Sharing the kinetic energy among the terms of the potential r³ + 4r⁴ + r⁶ in four dimensions

In the continuum in four dimensions, H = −∇² + V(r) (ħ = 1, mass ½), with V(r) = r³ + 4r⁴ + r⁶. Bound the lowest level E for ℓ = 0, ℓ = 2 and ℓ = 4 by splitting H into three one-term problems. Errors, in brackets, are relative to the kinetic energy.

Bounds are rounded outwards (lower ones down, upper ones up), and the scaled levels ε are rounded down. Errors come from the printed numbers.

Give each term a share x of T = −∇². The lowest level of a sum is at least the sum of the lowest levels, which by scaling are x^(3/5) ε for r³, 4^(1/3) x^(2/3) ε for 4r⁴ and x^(3/4) ε for r⁶. Each ε is the level for coefficients of unit size. It depends on λ, where the centrifugal term is (λ² − ¼)/r². Validated node counts bound ε from below. The best shares make ⟨T⟩ equal in the pieces' own ground states. Next, λ²/r² can have its own shares y, so that a piece's kinetic part is proportional to x(−d²/dr² − 1/(4r²)) + yλ²/r², and its own λ is λ√(y/x). The best y make the pieces agree on ⟨1/r²⟩ too. Moments are uncertified, as is a piece's slack, which is its energy in the true state minus its lowest level. Errors are measured from the middle of the true level's interval.

For ℓ = 0, λ = 1, and the true level has 9.87406 < E < 9.87407, ⟨T⟩ ≈ 6.68 and ⟨1/r²⟩ ≈ 3.05. With ε = 4.78991, 5.39422 and 6.29849, equal shares give 2.478 + 4.117 + 2.763, or E ≥ 9.35 (7.8%), and ⟨T⟩ ≈ 4.46, 8.23 and 6.22. Shares 0.122, 0.627 and 0.251 give 1.3556 + 6.2728 + 2.2335, or E ≥ 9.861 (0.20%), with ⟨T⟩ ≈ 6.67, 6.67 and 6.67, and ⟨1/r²⟩ ≈ 3.18, 3.07 and 2.92. With both kinds of share:
term | x | y | own λ | ε | level | ⟨1/r²⟩ | share of slack
r³ | 0.11 | 0.132 | 1.0954 | 5.05303 | 1.34396 | 3.06 | 28%
4r⁴ | 0.62 | 0.637 | 1.0136 | 5.4394 | 6.27816 | 3.05 | 12%
r⁶ | 0.27 | 0.231 | 0.92496 | 5.99066 | 2.24387 | 3.05 | 60%
This sums to E ≥ 9.8659 (0.12%), so y removes 38% of the error. The radial function exp(−½(r/b)²) has ⟨H⟩ ≈ 2/b² + 3.32335b³ + 24b⁴ + 24b⁶. At b = 0.543 that is 6.783 + 0.532 + 2.086 + 0.615, so E ≤ 10.02 (2.2%). The radial function exp(−½(r/b)^2.5) has ⟨H⟩ ≈ 2.9317/b² + 1.87629b³ + 10.85137b⁴ + 6.71505b⁶. At b = 0.662 that is 6.68965 + 0.54434 + 2.08409 + 0.56519, so E ≤ 9.8833 (0.14%).

For ℓ = 2, λ = 3, and the true level has 23.71639 < E < 23.71640, ⟨T⟩ ≈ 16.2 and ⟨1/r²⟩ ≈ 1.28. With ε = 10.6924, 12.8431 and 16.0508, equal shares give 5.53 + 9.80 + 7.04, or E ≥ 22.3 (8.7%), and ⟨T⟩ ≈ 9.96, 19.6 and 15.8. Shares 0.0991, 0.5939 and 0.307 give 2.6713 + 14.4045 + 6.6199, or E ≥ 23.695 (0.13%), with ⟨T⟩ ≈ 16.2, 16.2 and 16.2, and ⟨1/r²⟩ ≈ 1.31, 1.29 and 1.24. With both kinds of share:
term | x | y | own λ | ε | level | ⟨1/r²⟩
r³ | 0.085 | 0.105 | 3.3343 | 11.7456 | 2.67625 | 1.28
4r⁴ | 0.575 | 0.603 | 3.0722 | 13.1386 | 14.42163 | 1.28
r⁶ | 0.34 | 0.292 | 2.7802 | 14.8456 | 6.61008 | 1.27
This sums to E ≥ 23.7079 (0.052%), so y removes 60% of the error. The radial function r² exp(−½(r/b)^2.5) has ⟨H⟩ ≈ 6.53378/b² + 4.18162b³ + 29.4358b⁴ + 25.3939b⁶. At b = 0.635 that is 16.20381 + 1.07069 + 4.78598 + 1.66484, so E ≤ 23.7254 (0.056%).

For ℓ = 4, λ = 5, and the true level has 40.25675 < E < 40.25676, ⟨T⟩ ≈ 27.6 and ⟨1/r²⟩ ≈ 0.885. With ε = 17.2122, 21.59 and 28.3157, equal shares give 8.90 + 16.48 + 12.42, or E ≥ 37.8 (8.9%), and ⟨T⟩ ≈ 16.0, 33.0 and 27.9. Shares 0.0854, 0.5656 and 0.349 give 3.9329 + 23.4394 + 12.8572, or E ≥ 40.229 (0.10%), with ⟨T⟩ ≈ 27.6, 27.6 and 27.6, and ⟨1/r²⟩ ≈ 0.905, 0.891 and 0.869. With both kinds of share:
term | x | y | own λ | ε | level | ⟨1/r²⟩
r³ | 0.07 | 0.0893 | 5.6474 | 19.4234 | 3.93898 | 0.885
4r⁴ | 0.53 | 0.5727 | 5.1975 | 22.5113 | 23.40298 | 0.885
r⁶ | 0.4 | 0.338 | 4.5962 | 25.6612 | 12.90690 | 0.885
This sums to E ≥ 40.2488 (0.029%), so y removes 71% of the error. The radial function r⁴ exp(−½(r/b)^2.5) has ⟨H⟩ ≈ 10.51135/b² + 6.72726b³ + 54.0051b⁴ + 58.8814b⁶. At b = 0.616 that is 27.70110 + 1.57246 + 7.77602 + 3.21708, so E ≤ 40.2667 (0.036%).